Energy bounds for the spin-½ transverse-field Ising chain with bonds from the substitution A → AAAB, B → AA

An infinite chain has spins Sₙ of length ½ (ħ = 1). A bond of type A adds −0.5 SˣₙSˣₙ₊₁ to H, and one of type B adds −SˣₙSˣₙ₊₁. Each site adds −0.5 Sᶻₙ. The letters are those of the infinite word that A → AAAB, B → AA generates. Bound the ground-state energy per site, e.

Bounds are rounded outwards (lower ones down, upper ones up). Gaps come from the printed bounds.

The word begins AAABAAABAAABAAAAABAAABAA. The letter counts transform by [[3, 2], [1, 0]], with leading eigenvalue (3 + √17)/2, so A and B have frequencies (−1 + √17)/4 and (5 − √17)/4. Counting longer words in the substituted ones gives theirs likewise. Share each term equally among the windows of three spins that hold it. H is the sum of the windows' operators, so e is at least the mean of their lowest levels.

bonds | frequency | operator | lowest level
AA | (−3 + √17)/2 | −0.25 Sˣ₁Sˣ₂ − 0.25 Sˣ₂Sˣ₃ − (1/6) Sᶻ₁ − (1/6) Sᶻ₂ − (1/6) Sᶻ₃ | −0.2733
AB | (5 − √17)/4 | −0.25 Sˣ₁Sˣ₂ − 0.5 Sˣ₂Sˣ₃ − (1/6) Sᶻ₁ − (1/6) Sᶻ₂ − (1/6) Sᶻ₃ | −0.3051
BA | (5 − √17)/4 | −0.5 Sˣ₁Sˣ₂ − 0.25 Sˣ₂Sˣ₃ − (1/6) Sᶻ₁ − (1/6) Sᶻ₂ − (1/6) Sᶻ₃ | −0.3051

So e ≥ −0.2873.

On four spins equal shares give −0.2839. Shares may depend on the word, if they still add up along the chain. These optimized and rounded ones do better:

bonds | frequency | operator | lowest level
AAA | (−11 + 3√17)/4 | −0.12 Sˣ₁Sˣ₂ − 0.26 Sˣ₂Sˣ₃ − 0.12 Sˣ₃Sˣ₄ − 0.24 Sᶻ₂ − 0.26 Sᶻ₃ | −0.2695
AAB | (5 − √17)/4 | −0.12 Sˣ₁Sˣ₂ − 0.24 Sˣ₂Sˣ₃ − 0.24 Sˣ₃Sˣ₄ − 0.22 Sᶻ₂ − 0.2 Sᶻ₃ − 0.04 Sᶻ₄ | −0.2593
ABA | (5 − √17)/4 | −0.14 Sˣ₁Sˣ₂ − 0.52 Sˣ₂Sˣ₃ − 0.14 Sˣ₃Sˣ₄ − 0.02 Sᶻ₁ − 0.26 Sᶻ₂ − 0.26 Sᶻ₃ − 0.02 Sᶻ₄ | −0.3230
BAA | (5 − √17)/4 | −0.24 Sˣ₁Sˣ₂ − 0.24 Sˣ₂Sˣ₃ − 0.12 Sˣ₃Sˣ₄ − 0.04 Sᶻ₁ − 0.2 Sᶻ₂ − 0.24 Sᶻ₃ | −0.2683

So e ≥ −0.2788.

From above, cut the chain into blocks in symmetrized ground states, so that cut bonds average to zero. For example, open blocks have ground energies −0.515 for A, −0.559 for B, −1.047 for AAA, −1.092 for AAB and −1.093 for ABA. Optimized cuts give e ≤ −0.2672 for blocks of up to 2 spins, −0.2716 for 4, −0.2730 for 6, −0.2738 for 8, −0.2742 for 10, −0.2745 for 12 and −0.2748 for 14. With up to six, the main blocks are AABAA (44% of the spins), BAAAB (31%) and BAAAA (12%). After 5 substitutions A and B become blocks of 634 and 356 spins that tile the chain with the frequencies of A and B. On them, matrix-product states of bond dimension 16 have energies of at most −174.943 and −98.249, so the mean energy over the mean length gives e ≤ −0.27594.

In the optimized lower bounds below, each window may pass to the next any operator on their common spins, which can beat the shares printed above. A gap is the distance to −0.27594, as a fraction of |e| ≈ 0.27594.

spins | words | equal shares | gap | optimized | gap | time
3 | 3 | −0.2873 | 4.1% | −0.2816 | 2.1% | 0.1 s
4 | 4 | −0.2839 | 2.9% | −0.2780 | 0.75% | 0.2 s
5 | 5 | −0.2821 | 2.2% | −0.27677 | 0.30% | 0.3 s
6 | 7 | −0.2809 | 1.8% | −0.27632 | 0.14% | 2 s

Hence −0.27632 ≤ e ≤ −0.27594. The lower bound comes from the optimized windows of six spins in this table, by a separate certificate that is not printed.